A renormalized lower bound for the spin-1 XX chain with a field along z

Each site n ∈ ℤ has a spin Sₙ of length 1 (ħ = 1), and

H = Σₙ [SˣₙSˣₙ₊₁ + SʸₙSʸₙ₊₁ − 1.5 Sᶻₙ].

Bound the ground-state energy per site, e, by consistent marginals that a matrix-product tensor compresses.

Bounds are rounded outwards (lower ones down, upper ones up). Gaps come from the printed numbers.

Turning every second spin by π about z makes the summand −SˣₙSˣₙ₊₁ − SʸₙSʸₙ₊₁ − 1.5 Sᶻₙ, and all below is in that frame. Take the matrix-product state with A(+) = [[25, 7], [−7, 18]], A(0) = [[−16, 9], [−9, −2]] and A(−) = [[3, −4], [4, −3]]. On the entries 11, 12, 22 of a symmetric M, its transfer map M → ΣAMAᵀ is [[890, 38, 146], [−19, 327, 120], [146, −240, 337]], with leading eigenvalue 925.84. Contracting with the left and right fixed points [[0.806, −0.013], [−0.013, 0.194]] and [[0.806, 0.013], [0.013, 0.194]] (shown rounded) gives ⟨SˣₙSˣₙ₊₁⟩ = 0.3889, ⟨SʸₙSʸₙ₊₁⟩ = 0.1946 and ⟨Sᶻₙ⟩ = 0.6746, so e ≤ −1.5954. Bond dimension χ = 48 gives e ≤ −1.5996. The best product state found has −1.5625, which puts the correlation energy at about 0.0371. Gaps to −1.5996, in brackets below, are fractions of that.

Minimizing the energy over density matrices of a window whose left and right marginals agree gives e ≥ −1.75001 on 2 sites (405%), −1.667 on 3 (182%), −1.627 on 4 (74%) and −1.621 on 5 (58%), the last in 1 s.

Beyond four sites, keep only ω = (1⊗W⊗1)ρ(1⊗W⊗1)ᵀ, of side 9χ², where W sends the inner spins to the product of their matrices: ++ → [[576, 301], [−301, 275]], +0 → [[−463, 211], [−50, −99]], +− → [[103, −121], [51, −26]], 0+ → [[−463, 50], [−211, −99]], 00 → [[175, −162], [162, −77]], 0− → [[−12, 37], [−35, 42]], −+ → [[103, −51], [121, −26]], −0 → [[−12, 35], [−37, 42]], −− → [[−7, 0], [0, −7]], and so on. If R and L multiply in one more spin's matrix on the right and on the left, the next length's ω′ ⪰ 0 has tr_right ω′ = (1⊗R)ω(1⊗R)ᵀ and tr_left ω′ = (L⊗1)ω(L⊗1)ᵀ. The state is also averaged over the rotation by π about z, which the four-site ρ must respect. The true state meets all these conditions whatever the tensor, so each entry below is a lower bound on e. A column ends when it stalls, closes the gap or grows costly.

sites | side of ρ | the tensor above | a χ = 3 tensor with energy −1.5985
6 | 729 | −1.616 (44%), 0.2 s | −1.616 (44%), 1 s
8 | 6561 | −1.6087 (25%), 0.3 s | −1.6077 (22%), 4 s
12 | 3¹² | −1.6054 (16%), 0.5 s | −1.6038 (11%), 8 s
16 | 3¹⁶ | −1.6046 (13%), 0.7 s | −1.6021 (6.7%), 13 s
24 | 3²⁴ | −1.6042 (12%), 1 s | −1.6013 (4.6%), 24 s
32 | 3³² | −1.6041 (12%), 2 s | not run

Compression leaves a gap of 0.0017 at best in this table, 13 times smaller than the 0.0214 of five full sites. A random χ = 2 tensor gives −1.615 (42%) on 12 sites. Altogether −1.6013 ≤ e ≤ −1.5996. The lower bound comes from the table's entry for 24 sites and χ = 3, and the upper from the state with χ = 48, by separate certificates that are not printed.

uncertified mean, in the turned frame | optimum on 24 sites, χ = 3 | a trial state of large χ
SˣₙSˣₙ₊₁ | 0.3048 | 0.3114
SʸₙSʸₙ₊₁ | 0.3000 | 0.2888
Sᶻₙ | 0.6642 | 0.6663